The dipole moment μ_z of methyl acrylate from density matrices under an energy cap

Methyl acrylate, C₄H₆O₂, has the SMILES C=CC(=O)OC, whose order numbers its heavy atoms. Its heavy atoms are held planar, with these (x, y, z) in Å and their images under x → −x: C1 (0, 0.03, −2.51), C2 (0, −0.58, −1.32), C3 (0, 0.21, −0.06), O4 (0, 1.42, 0.02), O5 (0, −0.62, 1.01), C6 (0, 0.04, 2.29), H on C1 (0, 1.12, −2.57), H on C1 (0, −0.52, −3.44), H on C6 (0.89, 0.66, 2.40), H on C6 (0, −0.76, 3.03). The other hydrogens lie on the outer bisectors, with C–H = 1.09 Å. π means odd in x. Ĥ is the Coulomb Hamiltonian of 8 π electrons (38 more are frozen) in 7 orbitals: π₁² π₂² π₃² π₄² of Hartree–Fock (RHF) in cc-pVDZ, and the 3 virtual π combinations closest to the STO-3G space. Its rounded integrals define a finite-basis problem, not the continuum one. Energies are in mEh, with totals counted from E(RHF) = −304.702 Eh. The Fock levels are π₁ −665 (39% on O5), π₂ −551 (26% on O4), π₃ −458 (49% on O5), π₄ −390 (47% on C2), π₅ 191 (37% on C1), π₆ 364 and π₇ 633 (52% on H). Percentages are uncertified weights of orbitals on atoms (all H together) and, below, of vectors in excitations i → a of the RHF determinant (only the largest are listed).

ψ is the lowest of 490 ¹A′ states (in Cs), and A is the dipole moment μ_z, Σqz over all charges q, about the centre of nuclear charge (in D). Operators are projected on these states. Enclose ⟨A⟩ in ψ by semidefinite programs over the 665 elements of the one- and two-electron density matrices, given the electron number N, the spin S and an upper bound U on the energy. Bounds are rounded outwards. Widths are taken from the printed bounds; other table entries, intermediate steps and diagnostics use unrounded values.

The one-electron matrix of A has the rounded eigenvalues −11.69, −11.08, −4.89, −0.18, 0.18, 6.36, 11.93, and the frozen electrons add 14.83. Filling the unrounded ones from either end with 4 pairs gives A₋ = −40.9 ≤ A ≤ A₊ = 51.4. Shell by shell, RHF gives 14.829 (frozen electrons) − 2×6.150 (π₁) − 2×5.002 (π₂) − 2×4.238 (π₃) + 2×7.916 (π₄) ≈ −0.12. Every state has ⟨O†O⟩ ≥ 0 for O ~ aa (D), a†a† (Q) and a†a (G), and ⟨O†O + OO†⟩ ≥ 0 for aaa (T1). For O ~ a†a that keep its spin and spatial symmetry, the eigenstate ψ also obeys 21 Brillouin equations ⟨[Ĥ, O]⟩ = 0 (B) and, being the lowest, stability, ⟨[O†, [Ĥ, O]]⟩ ≥ 0 (St). So ⟨A⟩ lies between the extremes of A over all density matrices that pass these tests and have ⟨Ĥ⟩ ≤ U; no gap is needed. With U = −55.76, from full CI, verified dual solutions give these intervals, whose widths are in units of 0.340, the distance from RHF's −0.119 to the uncertified true 0.221:
conditions | largest block | seconds | energy ≥ | ⟨A⟩ | width
D and occupations ≤ 2 | 28 | 1.0 | −2394 | [−40.9, 46.2] | 260
DQ | 28 | 0.75 | −89 | [−2.2, 2.9] | 15
DQG | 49 | 1.3 | −57.5 | [−0.4, 0.8] | 3.5
DQG + B | 49 | 1.3 | −57.5 | [0.06, 0.39] | 0.97
DQG + T1 | 112 | 3.4 | −56.05 | [0.00, 0.45] | 1.3
DQG + T1 + B | 112 | 3.3 | −56.05 | [0.17, 0.28] | 0.32

B removes 72% of the DQG width. It cannot raise the energy bound, since the relaxed set is closed under orbital rotations. T1 takes the distance from that bound to U from 1.74 to 0.29, for which a square-root law predicts a width of 1.2×√(0.29/1.74) ≈ 0.49; it is 0.45. Keeping occupations between 0 and 2, DQG + B gives [−0.10, 0.49] without D, [−0.3, 1.1] without Q and [−0.7, 1.7] without G.

On states of this N and S, with the squares O†O sorted by O's spin, the DQG certificates read, with rounded multipliers, A + 0.4 ⪰ 0.165(U − Ĥ) + squares, whose mean in ψ includes 48% from singlet G, 24% from triplet G and 12% from singlet D; and 0.8 − A ⪰ 0.161(U − Ĥ) + squares, whose mean in ψ includes 57% from singlet G, 15% from triplet G and 10% from triplet Q. DQG's extreme one-electron density matrices (uncertified) differ most in:
element | of A | at the minimum | in ψ | at the maximum
π₄–π₅ | 3.1 | −0.025 | 0.051 | 0.107
π₃–π₅ | 1.13 | −0.048 | −0.020 | 0.010
π₃–π₆ | 0.5 | −0.027 | −0.016 | −0.001
π₁–π₅ | 0.43 | 0.008 | 0.016 | 0.032
The minimum has |⟨[Ĥ, O]⟩| = 72 for the rotation of π₄ into π₅, and a violated doublet T1 condition, led by a(π₄) a(π₅) a(π₆). The maximum has |⟨[Ĥ, O]⟩| = 68 for the rotation of π₄ into π₅, and a violated doublet T1 condition, led by a(π₄) a(π₅) a(π₆).

Looser caps give these intervals, beside the extremes over genuine states under the same cap:
cap U | all ¹A′ states (uncertified) | DQG | DQG + B | DQG + B + St
none | – | [−40.9, A₊] | [−39.1, 51.2] | [−20.7, 27.1]
0 (RHF) | [−3.2, 3.5] | [−3.3, 3.7] | [−1.3, 2.1] | [−1.3, 2.1]
−53.7 (CISD) | [−0.4, 0.8] | [−0.7, 1.1] | [−0.01, 0.49] | [−0.01, 0.49]
−55.76 (full CI) | [0.179, 0.263] | [−0.4, 0.8] | [0.06, 0.39] | [0.06, 0.39]

Under the RHF and CISD caps, DQG + B gives a narrower interval than perfect knowledge of which density matrices belong to states would. With no cap, B and St leave 52% of DQG's interval, and B alone 98%. The RHF value, −0.119, is first excluded by DQG + B, and DQG + T1 + B proves that correlation in this space raises ⟨A⟩ by 0.28 to 0.40 D. ⟨A⟩ is positive, as DQG + B is the first to prove; RHF has it wrong.